Zero-range trimers of two identical ³⁹K bosons and one ¹⁶¹Dy atom

Two identical ³⁹K bosons and one ¹⁶¹Dy atom are at rest in the continuum, with orbital angular momentum L = 0. Units are such that ħ²/2m = 1 and 39/161. The ³⁹K–¹⁶¹Dy and ³⁹K–³⁹K pairs have zero-range s-wave forces, which act only while the third particle's wave number q is below Λ = 1. The scattering length is a₁ = −50, −100, −3000, ∞, 1000, 100 or 40 for the first, with a₂ = −50. Enclose the trimers' energies E = −B.

Bounds and ranges are rounded outwards (lower ends down, upper ends up), with λ and each entry of Schur's maximum rounded up. Percentage excesses come from the printed bounds.

Counting levels. Below the dimer threshold, the number of levels under −B equals the number of eigenvalues above 1 of the Skorniakov–Ter-Martirosian kernel K(q, q′) on 0 < q < Λ (Birman–Schwinger). With k = ħ²/2m, a pair ij and its spectator l have kinetic energy κp² + νq², where κ = kᵢ + kⱼ and ν = kₗ + kᵢkⱼ/κ, and d(q) is the pair's inverse scattering amplitude. Passing a particle k from a pair κ to a pair κ′ contributes w/(π sin φ) times the Legendre function Q₀(z) = artanh(1/z), where sin φ = k/√(κκ′) and w counts the exchanges:
³⁹K–¹⁶¹Dy has κ = 200/161 and ν = 1.195, so d₁(q) = √(0.9620q² + 0.8050B) − 1/a₁;
³⁹K–³⁹K has κ = 2 and ν ≈ 0.7422, so d₂(q) = √(0.3711q² + (1/2)B) − 1/a₂;
w = 1 and sin φ ≈ 0.1950 give K₁₁ ≈ 1.632 Q₀[((200/161)q² + (200/161)q′² + B)/((78/161)qq′)]/√(d₁(q) d₁(q′));
w = √2 and sin φ ≈ 0.6344 give K₁₂ ≈ 0.7095 Q₀[(2q² + (200/161)q′² + B)/(2qq′)]/√(d₁(q) d₂(q′)).
K is symmetric, and its other blocks vanish. These decimals are rounded, and everything is calculated from the unrounded κ, ν and sin φ.

Scale invariance. At B = 1/a = 0 and without the cut-off, each block multiplies q^(is − 1/2) by 2w sinh(φs)/[s sin 2φ cosh(πs/2)], with q measured in units of √κ. At s = 0 these form the matrix [1.0261, 1.9819; 1.9819, 0], whose top eigenvalue is at most λ = 2.561. It falls to 1 at s₀ ∈ [1.06057, 1.06058], so when every a is infinite there is an Efimov tower, with energy ratios tending to exp(2π/s₀) ≈ 374.0. Since Q₀ is positive and falls as B grows, Schur's test rules out levels below −B if d(q) ≥ λq√(ν/κ) for all q < Λ. Take a₁ = ∞. The worst q is Λ, so B ≤ max of κ(λΛ√(ν/κ) + 1/a)² − νΛ², that is of 6.65 and 4.01.

Sharper tests. A trace of K² or K⁴ below 1 also excludes levels. For two-sided bounds, K is interpolated at n Gauss points on each of about 6 panels (more at shallower depths). Analyticity bounds the error in the Hilbert–Schmidt norm by a δ ∝ 3⁻ⁿ, and no eigenvalue moves by more. For the lowest level:
test | B ≥ | B ≤ | its excess over the best lower bound | time
Schur's test | – | 6.65 | 13132% | <0.01 s
tr K² < 1 | – | 0.0914 | 82% | 0.06 s
tr K⁴ < 1 | – | 0.0566 | 13% | 0.06 s
n = 7, δ ≈ 0.064 | 0.024 | 0.071 | 41% | 0.1 s
n = 10, δ ≈ 0.0024 | 0.0496 | 0.0510 | 1.5% | 0.1 s
n = 14, δ ≈ 2.9×10⁻⁵ | 0.050247 | 0.050264 | 0.017% | 0.1 s
n = 19, δ ≈ 1.2×10⁻⁷ | 0.05025555 | 0.05025574 | 0.00038% | 0.2 s
At that level K's largest eigenvalues in size are about 1.000, −0.590, 0.195, −0.121 and 0.039; all but the 1 are slack in the traces. The leading eigenvector is 63% ³⁹K–¹⁶¹Dy and 37% ³⁹K–³⁹K. As the depth below threshold shrinks, the three highest eigenvalues rise (uncertified; the trace runs over all, unrounded):
depth | first | second | third | tr K²
5 | 0.0477 | 0.00023 | 1.6×10⁻⁶ | 0.003088
0.5 | 0.3982 | 0.0245 | 0.00184 | 0.2144
0.05 | 1.001 | 0.1953 | 0.0393 | 1.407
0.005 | 1.441 | 0.4827 | 0.1537 | 3.139
0.0005 | 1.682 | 0.7527 | 0.3116 | 4.667
5×10⁻⁶ | 1.833 | 1.054 | 0.5838 | 6.360
5×10⁻⁸ | 1.849 | 1.140 | 0.7423 | 7.069

The spectrum, with n = 19 (14 for the last column) and up to five levels. Depths are measured from the threshold.
a₁ | threshold B | depths of the levels | any other is shallower than
−50 | 0 | [0.04424, 0.04425] | 1×10⁻⁹
−100 | 0 | [0.04719, 0.04720] | 1×10⁻⁹
−3000 | 0 | [0.05015, 0.05016]; [1.456×10⁻⁵, 1.457×10⁻⁵] | 1×10⁻⁹
∞ | 0 | [0.05025, 0.05026]; [1.832×10⁻⁵, 1.833×10⁻⁵] | 1×10⁻⁹
1000 | 1.242×10⁻⁶ | [0.05056, 0.05057]; [2.974×10⁻⁵, 2.975×10⁻⁵] | 1×10⁻⁹
100 | 0.0001242 | [0.05329, 0.05330]; [0.0001011, 0.0001012] | 1×10⁻⁸
40 | 0.0007764 | [0.05758, 0.05759]; [9.817×10⁻⁵, 9.819×10⁻⁵] | 8×10⁻⁸
At a₁ = −50, −100 and −3000 the trimer is Borromean, as no pair binds.